Ground state of 21 particles with the logarithmic repulsion −ln r on a cone

21 identical classical particles lie on the cone z = 4ρ, ρ ≤ 1 (ρ is the distance from the z axis). Each of the 210 pairs adds v = −ln r, with r the straight-line distance. Enclose the lowest energy E₀ over all configurations.

Bounds are rounded outwards (lower ones down, upper ones up). Gaps come from the printed bounds.

The tangent in r² at r = 3.08 gives v ≥ −0.62493 − 0.052708r² (rounded outwards). All points lie in a ball of squared radius 289/64, so Σ_pairs r² ≤ 127449/64, and E₀ ≥ −237. A regular 21-gon at ρ = 1 has the distances 0.298, 0.59, 0.868, 1.127, 1.36, 1.564, 1.732, 1.862, 1.95, 1.994. Unrounded, they give v = 1.21, 0.528, 0.142, −0.119, −0.308, −0.447, −0.549, −0.622, −0.668, −0.690, so E₀ ≤ −31.

The best of 600 numerical descents (point group C1), with its particles grouped by place on the meridian, and with distances and energies from the unrounded positions:
particles | ρ | z | azimuths φ (°) | nearest r | Σv within
2 | 0 to 0.02 | 0 to 0.08 | 182 341 | 0.079 | 2.534
1 | 0.062 | 0.248 | 160 | 0.189 | 0
1 | 0.125 | 0.5 | 335 | 0.314 | 0
1 | 0.2 | 0.799 | 139 | 0.439 | 0
1 | 0.298 | 1.193 | 283 | 0.617 | 0
1 | 0.391 | 1.564 | 85 | 0.776 | 0
2 | 0.54 to 0.55 | 2.17 to 2.21 | 194 345 | 0.97 to 0.98 | −0.060
12 | 1 | 4 | 0 30 60 90 120 149 179 209 240 270 300 330 | 0.51 to 0.52 | −14.909
Pairs between rows add −122.806. The total, verified and rounded up, gives E₀ ≤ −135.24.

Let K(x, x′) = Σ_m K_m(s, s′) cos m(φ − φ′), s being the place on the meridian. If each K_m is a positive semidefinite form in a few functions of s, then Σ_ij K, with i = j included, is a sum of squares. Subtracting it and sharing the one-body terms among the pairs gives E₀ ≥ 210 min [v − 2K(x, x′) + W(x) + W(x′)] with W = −K(x, x)/20. With functions adapted to the trial configuration above, a semidefinite program picks K at sampled positions, and the minimum is then bounded rigorously on small cells that cover all positions. Its dual, the relaxed optimum, is a pair distribution that no configuration need have. The table gives its (uncertified) particle count and mean z in zones cut midway between the rows above, omitting zones with under 0.01 and merging neighbours whose means nearly coincide. Gaps are relative to 21a|v′(a)| = 21.0, with a = 0.518 the median nearest distance.
functions for m = 0, 1, … | relaxed optimum | lower bound | gap | seconds
6 2 1 | 4.58 at ≈0, 0.01 at 0.28, 0.86 at 0.56, 0.19 at 0.79, 1.79 at 1.26, 0.26 at 1.53, 1.39 at 2.53, 11.92 at 3.94 | −153.4 | 86% | 4.7
8 4 3 1 | 3.64 at ≈0, 0.69 at 0.4, 1.7 at 0.83, 0.21 at 1.06, 1.17 at 1.62, 1.52 at 2.26, 12.07 at 3.96 | −144.12 | 42% | 5.3
11 7 5 3 2 1 1 | 2.59 at ≈0, 0.4 at 0.25, 1.71 at 0.49, 0.37 at 0.88, 1.39 at 1.2, 0.38 at 1.62, 2.36 at 2.21, 11.8 at 3.98 | −137.61 | 11% | 6.3
13 12 9 7 5 4 3 1 1 | 2.2 at ≈0, 1.15 at 0.3, 0.83 at 0.43, 1.27 at 0.9, 0.55 at 1.15, 1.2 at 1.6, 2.07 at 2.3, 11.73 at 3.99 | −136.65 | 6.7% | 11
13 12 12 11 10 8 6 5 3 2 1 1 1 | 2.2 at ≈0, 1.25 at 0.3, 0.73 at 0.44, 1.12 at 0.88, 0.72 at 1.12, 1.19 at 1.6, 2.1 at 2.31, 11.69 at 3.99 | −136.61 | 6.5% | 12

A harmonic costs nothing on a thin ring where its own sum vanishes. On the trial's largest row, the unrounded angles give Σ_ij cos m(φ − φ′) = 0.001, 0.0007, 1×10⁻⁵, 1×10⁻⁷, 9×10⁻⁹, 0, 8×10⁻⁸, 1×10⁻⁶, 0.0002, 0.02, 0.14, 143.63 for m = 1 to 12. Of the best kernel's gap of 1.37 (with shares from unrounded values), 18% is the trial's Σ_ij K, led by m = 0 (18%). Passing from sampled positions to whole cells loses 29%, and the rest is pairs above the minimum.

The number n of particles with z < 3.125 is 9 in the trial and 9.31 in the best kernel's relaxed optimum. Once n is fixed, pairs with two, one or no particles there can have separate minima. For n = 9 a new kernel gives 36 × (−0.65596) + 108 × (−0.65298) + 66 × (−0.63913) ≥ −136.32. One more kernel is made for n = 0 to 8 together and one for n = 10 to 21 together (29 s in all), and each n takes the best bound from any kernel, the earlier ones included:
n | E, at least
0 to 6 | −133.26
7 | −134.32
8 | −135.54
9 | −136.32
10 | −136.05
11 | −135.17
12 to 21 | −134.19
Bounds above −135.24 rule out all but n = 8 to 10 for a ground state. In all, −136.32 ≤ E₀ ≤ −135.24, a gap of 5.1% against the tangent's 485%.